A sum of squares for spinless fermions on a triangle with a tail

The c are fermion operators, and n = c†c. There are N particles. Enclose the lowest eigenvalue E₀ of
  (a) H = 2n₁n₂ + 2n₁n₃ + 2n₂n₃ + 2n₃n₄ − (c†₁c₂ + 3c†₁c₃ + 3c†₂c₃ + c†₃c₄ + h.c.); N = 2
  (b) H = n₁n₂ − n₁n₃ − n₂n₃ + n₃n₄ − (c†₁c₂ + 2c†₁c₃ + 2c†₂c₃ + c†₃c₄ + h.c.); N = 2

Bounds are rounded outwards (lower ones down, upper ones up). Unless stated otherwise, percentages come from the rounded numbers as printed.

(a) The aim is to write the energy as a constant plus squares A†A, whose means cannot be negative. H is unchanged by complex conjugation and the site permutation (1 2). Average the ground state over the group that these generate, and write ≃ between operators that then have equal means. Then H ≃ −2c†₁c₂ − 12c†₁c₃ − 2c†₃c₄ + 2n₁n₂ + 4n₁n₃ + 2n₃n₄. Take
  A₁ = 8c₁ + c₂ − 8c₃ + 2c₄
    A₁†A₁ = 64n₁ + n₂ + 64n₃ + 4n₄ + (8c†₁c₂ − 64c†₁c₃ + 16c†₁c₄ − 8c†₂c₃ + 2c†₂c₄ − 16c†₃c₄ + h.c.) ≃ 65n₁ + 64n₃ + 4n₄ + 16c†₁c₂ − 144c†₁c₃ + 36c†₁c₄ − 32c†₃c₄
  A₂ = 8c†₂ − 7n₁c†₂ − 8n₃c†₂
    A₂†A₂ = 64 − 63n₁ − 64n₂ − 64n₃ + 63n₁n₂ + 112n₁n₃ + 64n₂n₃ − 112n₁n₂n₃ ≃ 64 − 127n₁ − 64n₃ + 63n₁n₂ + 176n₁n₃ − 112n₁n₂n₃
  A₃ = 9c†₁ + 9c†₂ + 12c†₃ + 3c†₄ − 4n₄c†₃
    A₃†A₃ = 315 − 81n₁ − 81n₂ − 144n₃ − 89n₄ + 80n₃n₄ − (81c†₁c₂ + 108c†₁c₃ + 27c†₁c₄ + 108c†₂c₃ + 27c†₂c₄ + 24c†₃c₄ − 36n₄c†₁c₃ − 36n₄c†₂c₃ + h.c.) ≃ 315 − 162n₁ − 144n₃ − 89n₄ − 162c†₁c₂ − 432c†₁c₃ − 108c†₁c₄ − 48c†₃c₄ + 80n₃n₄ + 144n₄c†₁c₃
  A₄ = c†₃c₁ − n₃n₄
    A₄†A₄ = n₁ − n₁n₃ + n₃n₄ − (n₄c†₁c₃ + h.c.) ≃ n₁ − n₁n₃ + n₃n₄ − 2n₄c†₁c₃
  (Σn − 2) ≃ −2 + 2n₁ + n₃ + n₄, whose mean is 0
Let W = 3A₁†A₁ + 2A₂†A₂ + A₃†A₃ + 64A₄†A₄ + 79(Σn − 2), and compare it with the energy term by term:
operator | coefficient in W | in 72H
c†₁c₂ | 3·16 − 162 = −114 | −144
c†₁c₃ | 3·(−144) − 432 = −864 | −864
c†₃c₄ | 3·(−32) − 48 = −144 | −144
n₁n₂ | 2·63 = 126 | 144
n₁n₃ | 2·176 + 64·(−1) = 288 | 288
n₃n₄ | 80 + 64 = 144 | 144
n₁ | 3·65 + 2·(−127) − 162 + 64 + 79·2 = 1 | 0
c†₁c₄ | 3·36 − 108 = 0 | 0
n₃ | 3·64 + 2·(−64) − 144 + 79 = −1 | 0
n₄ | 3·4 − 89 + 79 = 2 | 0
n₁n₂n₃ | 2·(−112) = −224 | 0
n₄c†₁c₃ | 144 + 64·(−2) = 16 | 0
1 | 2·64 + 315 + 79·(−2) = 285 | 0
So 72H ≃ W − 285 − n₁ + n₃ − 2n₄ − 30c†₁c₂ + 18n₁n₂ − 16n₄c†₁c₃ + 224n₁n₂n₃. As ⟨W⟩ ≥ 0 and products of n's have means in [0, 1] and the other terms in [−½, ½], E₀ ≥ (−285 − 1 − 2 − 15 − 8)/72 = −311/72 ≥ −4.3195.

For an upper bound, take the state (unnormalized; a ket lists its sites' occupations, and its own creation operators stand in the order of those sites):
  |1010⟩ + 5|1001⟩ + |0110⟩ + 5|0101⟩ + 5|0011⟩ on sites 1, 2, 3 and 4, with ⟨c†₁c₂⟩ = 26/77, ⟨c†₁c₃⟩ = ⟨c†₂c₃⟩ = ⟨n₃n₄⟩ = 25/77, ⟨c†₃c₄⟩ = 10/77, ⟨n₁n₂⟩ = 0, ⟨n₁n₃⟩ = ⟨n₂n₃⟩ = 1/77
This gives −2·(26/77) − 12·(25/77) − 2·(10/77) = −372/77 from the hopping and 4·(1/77) + 2·(25/77) = 54/77 from the interaction. So ⟨H⟩ = −318/77 ≤ −4.1298.

Hence −4.3195 ≤ E₀ ≤ −4.1298, a gap of 3.9% of the energy that the trial state gains by hopping (4.831). Numerically (uncertified) E₀ ≈ −4.1309, so the lower bound has over 99% of the slack. Of the unrounded lower bound's slack in the ground state, in shares rounded to add up, the squares in turn hold 13%, 14%, 9%, under 1%, and the leftover terms 64%.

(b) Average as before. Then H ≃ −2c†₁c₂ − 8c†₁c₃ − 2c†₃c₄ + n₁n₂ − 2n₁n₃ + n₃n₄. Take
  A₁ = 6c₁ − 6c₃ + 4c₄ + n₁c₃
    A₁†A₁ = 36n₁ + 36n₃ + 16n₄ − 11n₁n₃ − (36c†₁c₃ − 24c†₁c₄ + 24c†₃c₄ − 4n₁c†₃c₄ + h.c.) ≃ 36n₁ + 36n₃ + 16n₄ − 72c†₁c₃ + 48c†₁c₄ − 48c†₃c₄ − 11n₁n₃ + 8n₁c†₃c₄
  A₂ = 6c†₁ + 6c†₂ + 6c†₃ + 2c†₄ + 2n₁c†₃ − n₄c†₃
    A₂†A₂ = 112 − 8n₁ − 36n₂ − 36n₃ − 15n₄ − 28n₁n₃ − 4n₁n₄ + 11n₃n₄ + 4n₁n₃n₄ − (36c†₁c₂ + 48c†₁c₃ + 12c†₁c₄ + 36c†₂c₃ + 12c†₂c₄ + 10c†₃c₄ + 12n₁c†₂c₃ + 4n₁c†₃c₄ − 6n₄c†₁c₃ − 6n₄c†₂c₃ + h.c.) ≃ 112 − 44n₁ − 36n₃ − 15n₄ − 72c†₁c₂ − 168c†₁c₃ − 48c†₁c₄ − 20c†₃c₄ − 28n₁n₃ − 4n₁n₄ + 11n₃n₄ − 24n₁c†₂c₃ − 8n₁c†₃c₄ + 24n₄c†₁c₃ + 4n₁n₃n₄
  A₃ = 2 − n₁ − 2n₂ − 3c†₃c₂ + n₃n₄
    A₃†A₃ = 4 − 3n₁ + 5n₂ + 4n₁n₂ − 9n₂n₃ + 5n₃n₄ − 2n₁n₃n₄ − 4n₂n₃n₄ − (6c†₂c₃ − 3n₁c†₂c₃ + 3n₄c†₂c₃ + h.c.) ≃ 4 + 2n₁ − 12c†₁c₃ + 4n₁n₂ − 9n₁n₃ + 5n₃n₄ + 6n₁c†₂c₃ − 6n₄c†₁c₃ − 6n₁n₃n₄
Let W = A₁†A₁ + A₂†A₂ + 4A₃†A₃:
operator | in W | in 36H
c†₁c₂ | −72 | −72
c†₁c₃ | −72 − 168 + 4·(−12) = −288 | −288
c†₃c₄ | −48 − 20 = −68 | −72
n₁n₂ | 4·4 = 16 | 36
n₁n₃ | −11 − 28 + 4·(−9) = −75 | −72
n₃n₄ | 11 + 4·5 = 31 | 36
n₁ | 36 − 44 + 4·2 = 0 | 0
c†₁c₄ | 48 − 48 = 0 | 0
n₃ | 36 − 36 = 0 | 0
n₄ | 16 − 15 = 1 | 0
n₁c†₃c₄ | 8 − 8 = 0 | 0
n₄c†₁c₃ | 24 + 4·(−6) = 0 | 0
n₁c†₂c₃ | −24 + 4·6 = 0 | 0
n₁n₄ | −4 | 0
n₁n₃n₄ | 4 + 4·(−6) = −20 | 0
1 | 112 + 4·4 = 128 | 0
So 36H ≃ W − 128 − n₄ − 4c†₃c₄ + 20n₁n₂ + 3n₁n₃ + 4n₁n₄ + 5n₃n₄ + 20n₁n₃n₄. Thus E₀ ≥ (−128 − 1 − 2)/36 = −131/36 ≥ −3.6389.

For an upper bound, take the state:
  2|1010⟩ + 3|1001⟩ + 2|0110⟩ + 3|0101⟩ + 3|0011⟩ on sites 1, 2, 3 and 4, with ⟨c†₁c₂⟩ = 13/35, ⟨c†₁c₃⟩ = ⟨c†₂c₃⟩ = ⟨n₃n₄⟩ = 9/35, ⟨c†₃c₄⟩ = 12/35, ⟨n₁n₂⟩ = 0, ⟨n₁n₃⟩ = ⟨n₂n₃⟩ = 4/35
This gives −2·(13/35) − 8·(9/35) − 2·(12/35) = −122/35 from the hopping and −2·(4/35) + 9/35 = 1/35 from the interaction. So ⟨H⟩ = −121/35 ≤ −3.4571.

Hence −3.6389 ≤ E₀ ≤ −3.4571, a gap of 5.2% of the energy that the trial state gains by hopping (3.486). Numerically E₀ ≈ −3.4700, so the lower bound has 93% of the slack. The squares hold 4%, 14%, 28%, and the leftover terms 54%.